Choosing moments to bound the energy of a C₁₂H₁₀ hydrocarbon with one square and one hexagon in the Hubbard model

The molecule is C₁₂H₁₀, with the SMILES C=C1C=C(c2ccccc2)C1=C. Its 12 carbons, numbered in that order, have one π orbital each, and the 13 bonds are 1–2–…–10, 11–12, 2–11, 4–11 and 5–10. The Hamiltonian is H = −t Σ hᵢⱼ + U Σ nᵢ↑nᵢ↓, where hᵢⱼ = Σσ (c†ᵢσ cⱼσ + h.c.) hops along a bond. Here t = 1 and U = 1.5, so energies are in units of t.

E₀ is the lowest energy of this finite lattice model with 12 π electrons. Which of 11 families of constraints raise a lower bound on it most cheaply?

Bounds are rounded outwards (lower ones down, upper ones up). Unless stated otherwise, gaps and percentages come from the printed numbers.

The Hückel levels are ±2.424, ±1.967, ±1.205, ±1, ±0.777 and ±0.448, so 12 free electrons close a shell below a gap of 0.896, at a total of −15.64. With the interaction, the best determinant found gives E₀ ≤ −11.1411, and a Lanczos vector of spin 0 over 853,776 determinants gives E₀ ≤ −11.6680. Their difference, 0.5269, serves as the correlation energy.

A ground state makes the matrix ⟨A†B⟩ positive semidefinite for A, B in any list of operators, and has ⟨A†(Σnᵢ − 12)⟩ = 0, so the least ⟨H⟩ under these conditions is a lower bound. The first list has 1, cᵢσ, nᵢ, nᵢ↑nᵢ↓, cᵢ↑cᵢ↓, the spins Sᵢ and their adjoints. Averaging over spin rotations, particle–hole conjugation and the symmetry (6↔10, 7↔9) leaves 228 unknown moments, and the bound is −15.6412, which up to rounding is no better than dropping the interaction. No state has the optimal moments found. They make atom 11 empty, single and double with probabilities p₀ = 0.000, p₁ = 1.000 and p₂ = 0.000, for which Cauchy–Schwarz limits √(⟨h₂,₁₁⟩² + ⟨h₄,₁₁⟩² + ⟨h₁₁,₁₂⟩²) to √(8p₁)(√p₀ + √p₂) = 0.00, yet they have √(0.624² + 0.710² + 1.756²) = 1.99.

At atom 2 the equations of motion are
  [c₂↑, H] = −c₁↑ − c₃↑ − c₁₁↑ + 1.5n₂↓c₂↑,
  [n₂↓c₂↑, H] = 1.5n₂↓c₂↑ − (n₂↓c₁↑ − S⁻₂c₁↓ + c†₁↓c₂↑c₂↓) − (n₂↓c₃↑ − S⁻₂c₃↓ + c†₃↓c₂↑c₂↓) − (n₂↓c₁₁↑ − S⁻₂c₁₁↓ + c†₁₁↓c₂↑c₂↓).
They suggest some of these 11 candidates, each taken together with adjoints, spin-rotated images and i ↔ j:
- Hubbard operators: nᵢ↓cᵢ↑ on the 12 atoms
- hops: Σσ c†ᵢσ cⱼσ on the 13 bonds
- spin-flip hops: c†ᵢ↑cⱼ↓ on the 13 bonds
- spin-dressed electrons: Sᶻᵢcⱼ↑ + S⁻ᵢcⱼ↓ on the 13 bonds
- charge-dressed electrons: nᵢcⱼ↑ on the 13 bonds
- pair-dressed holes: c†ⱼ↓cᵢ↑cᵢ↓ on the 13 bonds
- assisted hops: Σσ (nᵢ,−σ − ½)c†ᵢσ cⱼσ on the 13 bonds
- distant spin dressings: Sᶻᵢcₖ↑ + S⁻ᵢcₖ↓ on the 16 pairs i, k two bonds apart
- two-site density matrices: ρ ⪰ 0 on the 13 bonds
- three-site density matrices: ρ ⪰ 0 on the 18 connected triples
- stationarity conditions: ⟨[H, A†B]⟩ = 0, true of any eigenstate, for A and B of the form cᵢ↑ or nᵢ↓cᵢ↑

Each round tries every candidate left. The table gives the share of the remaining gap that it closes, and in brackets the moments that it adds. Of those that close at least 2% and a third of the round's largest share, the best per added moment is kept. A row ends when its family is kept. We stop after six rounds. Figures for sets whose bounds aren't printed use unrounded values.

candidate | round 1 | round 2 | round 3 | round 4 | round 5 | round 6
Hubbard operators | 93% (68) | 89% (58)
hops | 42% (188) | 21% (188) | 0% (188) | 0% (188) | 1% (160) | 1% (145)
spin-flip hops | 8% (102) | 16% (102) | 0% (102) | 4% (102) | 1% (102) | 1% (87)
spin-dressed electrons | 0% (182) | 48% (172) | 57% (258)
charge-dressed electrons | 58% (182) | 36% (172) | 22% (258) | 11% (400) | 11% (558)
pair-dressed holes | 50% (159) | 25% (159) | 11% (245) | 12% (415) | 10% (573) | 44% (700)
assisted hops | 41% (556) | 23% (546) | 0% (546) | 0% (546) | 0% (546) | 0% (475)
distant spin dressings | 0% (243) | 11% (243) | 34% (347) | 43% (555)
two-site density matrices | 34% (10)
three-site density matrices | 66% (520) | 48% (510) | 7% (486) | 12% (415) | 7% (387) | 16% (316)
stationarity conditions | 0% (92) | 0% (92) | 0% (67) | 1% (67) | 1% (67) | 1% (67)

round | added | moments | largest block | seconds for the kept set | E₀ ≥ | gap/correlation energy
1 | two-site density matrices | 238 | 11 | 0.2 | −14.2899 | 498%
2 | Hubbard operators | 296 | 20 | 0.3 | −11.9637 | 56%
3 | spin-dressed electrons | 554 | 40 | 0.5 | −11.7962 | 24%
4 | distant spin dressings | 1109 | 64 | 1.5 | −11.7407 | 14%
5 | charge-dressed electrons | 1667 | 84 | 4.0 | −11.7326 | 12%
6 | pair-dressed holes | 2367 | 104 | 10 | −11.7040 | 6.8%

The spin-dressed electrons work together with the two-site density matrices: they raise the bound by under 0.001 in round 1, but by 1.253 in round 2. Once the Hubbard operators are in, the gain from spin-dressed electrons falls from 1.253 to 0.1675. Leaving one family out of the final set multiplies its gap by 1.00 (two-site density matrices), 12 (Hubbard operators), 3.0 (spin-dressed electrons), 1.89 (distant spin dressings), 1.81 (charge-dressed electrons) and 1.79 (pair-dressed holes).

Here are some uncertified moments of the optima found, beside the symmetry-averaged trial state's. Spin correlations are left out where the energy needn't fix them yet.

moment | round 1 | round 2 | round 6 | trial state
⟨n₁↑n₁↓⟩ | 0.084 | 0.132 | 0.162 | 0.166
⟨n₂↑n₂↓⟩ | 0.084 | 0.178 | 0.193 | 0.195
⟨n₃↑n₃↓⟩ | 0.040 | 0.139 | 0.177 | 0.184
⟨n₄↑n₄↓⟩ | 0.040 | 0.161 | 0.192 | 0.198
⟨n₅↑n₅↓⟩ | 0.051 | 0.185 | 0.205 | 0.209
⟨h₁₂⟩ | 1.497 | 1.537 | 1.597 | 1.614
⟨h₂₃⟩ | 1.041 | 0.873 | 0.816 | 0.804
⟨h₂,₁₁⟩ | 0.776 | 0.641 | 0.621 | 0.611
⟨h₃₄⟩ | 1.078 | 1.238 | 1.348 | 1.374
⟨h₄₅⟩ | 0.914 | 0.867 | 0.823 | 0.796
⟨S₁·S₂⟩ | – | – | −0.366 | −0.369
⟨S₂·S₃⟩ | – | – | −0.096 | −0.089
⟨S₂·S₁₁⟩ | – | – | −0.050 | −0.047
⟨S₃·S₄⟩ | – | – | −0.266 | −0.266

The mean occupations per one-electron orbital, each rounded on its own, are:

level | round 1 | round 2 | round 6 | trial state
−2.424 | 1.992 | 1.988 | 1.980 | 1.980
−1.967 | 1.995 | 1.982 | 1.978 | 1.976
−1.205 | 1.996 | 1.955 | 1.967 | 1.966
−1.000 | 2.000 | 1.936 | 1.956 | 1.964
−0.777 | 1.968 | 1.901 | 1.928 | 1.933
−0.448 | 1.974 | 1.767 | 1.890 | 1.917
0.448 | 0.026 | 0.233 | 0.110 | 0.083
0.777 | 0.032 | 0.099 | 0.072 | 0.067
1.000 | 0.000 | 0.064 | 0.044 | 0.037
1.205 | 0.004 | 0.045 | 0.033 | 0.033
1.967 | 0.005 | 0.018 | 0.022 | 0.024
2.424 | 0.008 | 0.012 | 0.020 | 0.020

With the multipliers checked in interval arithmetic, the families kept give −11.7040 ≤ E₀ ≤ −11.6680. For other values of U, here is the bracket with the first list and Hubbard operators, and the share of it that one more family closes.

U | 1 | 2 | 4 | 8 | 16
E₀ ≤ | −12.875 | −10.574 | −7.275 | −4.151 | −2.168
E₀ ≥ | −13.020 | −11.045 | −8.342 | −5.428 | −3.070
hops | 0% | 0% | 0% | 0% | 0%
spin-flip hops | 0% | 0% | 0% | 0% | 0%
spin-dressed electrons | 55% | 57% | 55% | 55% | 58%
charge-dressed electrons | 24% | 21% | 18% | 18% | 16%
pair-dressed holes | 11% | 9% | 7% | 5% | 2%
assisted hops | 0% | 0% | 0% | 0% | 0%
distant spin dressings | 34% | 32% | 27% | 22% | 13%
two-site density matrices | 0% | 0% | 0% | 0% | 0%
three-site density matrices | 7% | 8% | 14% | 25% | 35%
stationarity conditions | 0% | 0% | 0% | 0% | 0%